Lehmann's bounds on four ³A′ levels of BeHeH⁵⁺ (isosceles triangle with apex angle 120°, R = 2 bohr)

Two electrons move in the continuum around fixed nuclei: He and H are each a distance R from Be, at an angle of 120°, where R = 2. In atomic units Ĥ = h₁ + h₂ + 1/r₁₂, with h = −∇²/2 − 2/r_He − 4/r_Be − 1/r_H. Energies omit the nuclear repulsion, 4/2 + 8/2 + 2/3.464 ≈ 6.577. The point group is Cs, with He at (1.59, 0, 0), Be at (−0.38, −0.31, 0) and H at (−1.64, 1.24, 0). In the sector ³A′ (totally symmetric), the levels are E₀ ≤ E₁ ≤ …, with each multiplet counted once. Enclose the lowest few together.

Energy bounds are rounded outwards (lower ones and ρ down, upper ones up), and certified gaps are rounded up. Heights above E₀ and their percentages come from the printed bounds.

The states of h below −1.19 are counted by the eigenvalues above 1 of its Birman–Schwinger kernel. Expanding that in 1950 Sturmians, with a bound on the rest, shows that eigenvalue number 29 is at most 0.982, so there are only 28: 19×a′ + 9×a″. Gaussian orbitals |i⟩ approximate those, and 2×a″ + 7×a′ more allow for correlation. Bounds on their residuals prove h ≥ Σ eᵢ|i⟩⟨i| − 1.19(1 − P), where P projects on all 37. These are the main ones used below, with their radius about the centre of charge, their mean inverse distance from each kind of centre (which shows where they sit) and their e:

orbital | √⟨r²⟩ | ⟨1/r_He⟩ | ⟨1/r_Be⟩ | ⟨1/r_H⟩ | e
1a′ | 0.650 | 0.50 | 4.02 | 0.50 | −9.557
2a′ | 1.53 | 1.78 | 0.66 | 0.32 | −4.449
3a′ | 1.45 | 0.43 | 0.98 | 0.82 | −3.600
4a′ | 1.5 | 0.64 | 1.01 | 0.50 | −3.269
5a′ | 1.6 | 0.87 | 1.01 | 0.37 | −3.192
6a′ | 2.1 | 0.48 | 0.61 | 0.88 | −2.473
7a′ | 2.2 | 0.50 | 0.63 | 0.59 | −2.251
8a′ | 2.5 | 0.56 | 0.50 | 0.36 | −2.114

Without repulsion a configuration has its bare energy, the sum of its e. A state with an electron outside P is only known to lie above −9.557 − 1.19 = −10.747, a ceiling on every bound from these orbitals. Bazley's projection restores part of the repulsion: by Cauchy–Schwarz, 1/r₁₂ is at least the operator that is (Q r₁₂ Q)⁻¹ on a set Q of configurations and 0 elsewhere, so that replacement lowers every level.

Alone in Q, a configuration is lifted by 1/⟨r₁₂⟩, which is less than its true ⟨1/r₁₂⟩, while the others stay at their bare energies. The lowest few are:

sector | configuration | bare | ⟨r₁₂⟩ | bare + 1/⟨r₁₂⟩ | ⟨1/r₁₂⟩
³A′ | 1a′ 2a′ | −9.557 − 4.449 = −14.006 | 1.834 | −13.46 | 0.618
³A′ | 1a′ 3a′ | −9.557 − 3.600 = −13.157 | 1.407 | −12.45 | 0.855
³A′ | 1a′ 4a′ | −9.557 − 3.269 = −12.826 | 1.390 | −12.11 | 0.896
³A′ | 1a′ 5a′ | −9.557 − 3.192 = −12.749 | 1.553 | −12.11 | 0.792
³A′ | 1a′ 6a′ | −9.557 − 2.473 = −12.030 | 2.033 | −11.54 | 0.575
³A′ | 1a′ 7a′ | −9.557 − 2.251 = −11.808 | 2.219 | −11.36 | 0.577
³A′ | 1a′ 8a′ | −9.557 − 2.114 = −11.671 | 2.502 | −11.27 | 0.480

That projection supplies a ρ ≤ Eₙ. Take the lowest n Ritz functions ψ of K correlated Gaussians, with upper bounds λ and residuals r = (Ĥ − λ)ψ. If their matrix of (Ĥ − x)(Ĥ − ρ) has k negative eigenvalues, then at least k levels lie between x and ρ, so Eₙ₋ₖ > x. That is Lehmann's bound. Even with half its kinetic energy, h is certified to stay above −19.7. So with T the electrons' kinetic energy and any s > 0, Ĥ + c ≥ (T + s)/2 for c = 39.4 + s/2. Dividing the product by Ĥ + c gives a weighted bound, in which (ρ + c)μ takes the place of ‖r‖² when x is near λ, for a certified μ ≥ 2⟨r|(T + s)⁻¹|r⟩. For comparison, "one by one" estimates the gap from applying that to single functions from the top down, each taking as its ρ the better of the result for the level above and Bazley's bound on it.

³A′ has 26·25/2 (a′⊗a′) + 11·10/2 (a″⊗a″) = 380 configurations. With Q made from the lowest orbitals:

orbitals | size of Q | E₀ ≥ | E₁ ≥ | E₂ ≥ | E₃ ≥ | E₄ ≥
2 | 1 | −13.461 | −13.157 | −12.826 | −12.749 | −12.030
3 | 3 | −13.461 | −12.826 | −12.749 | −12.446 | −12.030
6 | 10 | −13.441 | −12.446 | −12.074 | −12.063 | −12.030
9 | 22 | −13.440 | −12.425 | −12.072 | −12.060 | −11.671
13 | 42 | −13.434 | −12.417 | −12.071 | −12.058 | −11.521
28 | 207 | −13.431 | −12.409 | −12.046 | −12.038 | −11.505
32 | 276 | −13.429 | −12.406 | −12.038 | −12.021 | −11.503
37 | 380 | −13.421 | −12.384 | −12.002 | −11.996 | −11.484

Its E₃ ≥ −11.996 is below every λ₂ found, so n = 3 would fail. Take n = 4, ρ = −11.484, s = 10 and c = 44.4. In brackets is each Ritz value's gap to its weighted lower bound, with both rounded outwards:

K | λ₀ | λ₁ | λ₂ | λ₃ | seconds
8 | −12.892 (no bound) | −11.941 (no bound) | −11.598 (no bound) | −11.400 (no bound) | 0.5
16 | −13.229 (14.358) | −12.164 (11.311) | −11.794 (6.939) | −11.714 (4.910) | 0.9
32 | −13.331 (3.459) | −12.278 (3.777) | −11.886 (2.593) | −11.878 (2.379) | 2.1
64 | −13.353 (0.173) | −12.307 (0.676) | −11.921 (0.914) | −11.912 (0.674) | 5.4
128 | −13.357 (0.024) | −12.311 (0.072) | −11.928 (0.186) | −11.918 (0.155) | 15
256 | −13.3576 (0.0031) | −12.312 (0.012) | −11.929 (0.025) | −11.919 (0.021) | 51

At K = 256, the certified gaps compare with the estimates from the matrix's diagonal alone:

level | ‖r‖²/(ρ − λ) | unweighted gap | μ(ρ + c)/(ρ − λ) | weighted gap | one by one
E₀ | 3.85/1.8736 ≈ 2.1 | 7.6 | 0.000168·32.916/1.8736 ≈ 0.0030 | 0.0031 | 0.0053
E₁ | 3.82/0.828 ≈ 4.6 | 8.1 | 0.000285·32.916/0.828 ≈ 0.011 | 0.012 | 0.030
E₂ | 3.77/0.445 ≈ 8.5 | 5.0 | 0.000313·32.916/0.445 ≈ 0.023 | 0.025 | no bound
E₃ | 3.89/0.435 ≈ 8.9 | 3.5 | 0.000273·32.916/0.435 ≈ 0.021 | 0.021 | 0.021

Unweighted, λ − ‖r‖²/(ρ − λ) is lower for the top function (about −20.82) than for the first (−15.46), and counting down from ρ gives the lowest bound to E₀.

level | leading configurations (uncertified) | best enclosure | height above E₀
E₀ | 1a′ 2a′ 98% | [−13.3607, −13.3576] | —
E₁ | 1a′ 3a′ 94% | [−12.324, −12.312] | [1.0336, 1.0487] (±0.73%)
E₂ | 1a′ 4a′ 77%, 1a′ 5a′ 16% | [−11.954, −11.929] | [1.4036, 1.4317] (±0.99%)
E₃ | 1a′ 5a′ 77%, 1a′ 4a′ 17% | [−11.940, −11.919] | [1.4176, 1.4417] (±0.84%)